Contact forces on a line: energy bounds for AABBC with masses 4 : 2 : 1

Particles on a continuous line, at zero total momentum, have H = Σpᵢ²/2mᵢ − Σgᵢⱼ δ(xᵢ − xⱼ), with ħ = 1, masses m_A = 4, m_B = 2 and m_C = 1, and couplings g_AA = 1, g_AB = 4, g_AC = 3, g_BB = −1 and g_BC = 1. Like particles are bosons. Bound the bottom E of the spectrum of AABBC, and test its stability.

Bounds given as decimals are rounded outwards (lower ones down, upper ones up), and decimal values of ε down. Percentages come from the printed numbers.

Pairs. If the kinetic energy is shared out as Σaᵢⱼpᵢⱼ², with pᵢⱼ conjugate to xᵢ − xⱼ, each attractive pair contributes at least −g²/4a. With μ the reduced mass, the naive a = 1/(8μ) drops the pairs' overall motion, and Hall and Post's a = (mᵢ + mⱼ)/(2μΣm) does not. Their optimized version also mixes spectators' momenta into each pᵢⱼ (particles are numbered alphabetically). Percentages are gaps to the best upper bound, relative to its size.
The attractive pairs AA, AB, AC and BC get a = (1/16, 3/32, 5/32, 3/16) and E ≥ −4 + 4 × (−128/3) + 2 × (−72/5) + 2 × (−4/3) = −3092/15 (178%), or a = (2/13, 9/52, 25/104, 9/52) and E ≥ −13/8 + 4 × (−208/9) + 2 × (−234/25) + 2 × (−13/9) ≥ −115.68 (56%). With p₁₂ = (p₁ − p₂)/2, p₁₃ = (p₁ − p₃)/2 + (5/68)p₂ + (7/34)p₄ + (11/68)p₅, p₁₅ = (p₁ − p₅)/2 + (47/152)p₂ + (53/152)(p₃ + p₄) and p₃₅ = (p₃ − p₅)/2 + (7/29)(p₁ + p₂) + (13/58)p₄, the shares can be a = (0.053589, 0.24306, 0.26897, 0.097430), rounded down, and E ≥ −92.36 (25%).

Orderings. Cut space into the orderings of the particles, and split each contact's g into shares y and y′ for the two orderings that meet there. In one ordering, give the particles numbers u that step up by y from left to right. Completing the squares |∂ᵢΨ + 2mᵢuᵢΨ|², with Σmu shifted to 0, absorbs those shares and leaves the energy ε = −2[Σmu² − (Σmu)²/Σm], so E ≥ min ε. One choice is y = g/2. Another is Barta's, 2mᵢuᵢ = −∂ᵢ ln ψ for ψ = exp(−Σκᵢⱼ|xᵢ − xⱼ|) with κ = μg, and then ε is ψ's local energy. Mirror images are counted together.
Here κ = 2 (AA), 16/3 (AB), 12/5 (AC), −1 (BB) and 2/3 (BC).
ordering | ε for y = g/2 | 2mu from ψ | its ε
AABBC | −357/13 | −226/15, −166/15, 11, 9, 92/15 | −113.00
AABCB | −644/13 | −226/15, −166/15, 11, 24/5, 31/3 | −112.15
AACBB | −25 | −226/15, −166/15, 52/15, 37/3, 31/3 | −114.42
ABABC | −1878/13 | −226/15, 1/3, −2/5, 9, 92/15 | −67.49
ABACB | −1718/13 | −226/15, 1/3, −2/5, 24/5, 31/3 | −66.64
ABBAC | −69 | −226/15, 1/3, −5/3, 154/15, 92/15 | −61.09
ABBCA | −645/13 | −226/15, 1/3, −5/3, 4/3, 226/15 | −58.37
ABCAB | −1526/13 | −226/15, 1/3, 0, 22/5, 31/3 | −57.52
ABCBA | −102 | −226/15, 1/3, 0, −1/3, 226/15 | −56.81
ACABB | −95 | −226/15, −4/3, −94/15, 37/3, 31/3 | −98.90
ACBAB | −1558/13 | −226/15, −4/3, 5/3, 22/5, 31/3 | −59.08
BAABC | −721/13 | −31/3, −22/5, −2/5, 9, 92/15 | −68.20
BAACB | −613/13 | −31/3, −22/5, −2/5, 24/5, 31/3 | −67.35
BABAC | −1942/13 | −31/3, −22/5, −5/3, 154/15, 92/15 | −61.80
BACAB | −134 | −31/3, −22/5, 0, 22/5, 31/3 | −58.23
BBAAC | −437/13 | −31/3, −37/3, 94/15, 154/15, 92/15 | −101.62
Halving is limited by BABAC, where u = (0, 2, 4, 6, 15/2) and E ≥ −2[993/4 − (95/2)²/13] = −1942/13 (101%). Barta's choice is limited by AACBB, and gives E ≥ −114.42 (54%).

Best shares. Maximizing min ε, with y + y′ ≥ g at each contact, is a convex problem, whose solution is rounded here. The last column compares its multipliers with the orderings' probabilities in the best one-term trial state, each rounded so that they add up to 1.
ordering | y | ε | probability
AABBC | 0.5, 3.31, −0.5, 0.87 | −74.69 | 0.077 / 0.064
AABCB | 0.5, 3.14, 0.03, 0.13 | −74.73 | 0.045 / 0.035
AACBB | 0.5, 2.61, 0.97, −0.5 | −74.99 | 0.033 / 0.025
ABABC | 1.71, 0.69, 1.95, 0.76 | −74.95 | 0.091 / 0.095
ABACB | 1.57, 0.86, 2.01, 0.24 | −74.79 | 0.052 / 0.052
ABBAC | 2.13, −0.5, 2.05, 1.49 | −74.99 | 0.074 / 0.084
ABBCA | 2.3, −0.5, 0.98, 1.51 | −74.99 | 0.027 / 0.032
ABCAB | 1.87, 0.21, 0.99, 1.86 | −74.99 | 0.043 / 0.049
ABCBA | 2.14, 0.02, 0.02, 2.14 | −74.66 | 0.014 / 0.017
ACABB | 1.13, 0.39, 2.95, −0.5 | −74.73 | 0.042 / 0.035
ACBAB | 1.29, 0.79, 1.05, 1.7 | −74.88 | 0.043 / 0.046
BAABC | 2.29, 0.5, 2.43, 0.59 | −74.99 | 0.133 / 0.139
BAACB | 2.43, 0.5, 2.26, 0.41 | −75.06 | 0.074 / 0.076
BABAC | 1.87, 0.8, 1.57, 1.71 | −74.72 | 0.113 / 0.123
BACAB | 2.13, 0.74, 0.74, 2.13 | −74.66 | 0.032 / 0.035
BBAAC | −0.5, 3.2, 0.5, 1.87 | −74.87 | 0.107 / 0.093
So E ≥ −75.06, and with six decimals in y, E ≥ −74.87 (0.96%, 0.1 s).

Upper bounds. The state exp(−Σ c × gap between neighbours) is continuous if each rate c depends only on the two groups that the gap separates, and an ordering then has weight Π1/c, as does its mirror image.
Barta's ψ has c = 226/15 (A|ABBC), 31/3 (B|AABC), 92/15 (C|AABB), 392/15 (AA|BBC), 221/15 (AB|ABC), 82/5 (AC|ABB), 68/3 (BB|AAC) and 227/15 (BC|AAB), and the weighted mean of its unrounded ε gives E ≤ −72.94. Rates (16, 11, 6, 24, 16, 17, 21, 15) give −73.59, and a sum of six such terms gives −74.16 (6.2 s).

Result. The same method bounds the fragments, whose energies are the break-up thresholds. For the whole cluster, −74.87 ≤ E ≤ −74.16. The thresholds obey E(AABB) ≥ −55.53, E(AABC) ≥ −43.42, E(AAB) + E(BC) ≥ −28.63 and E(ABBC) ≥ −27.44, and the rest are no lower than the last, so AABBC is stable by at least 18.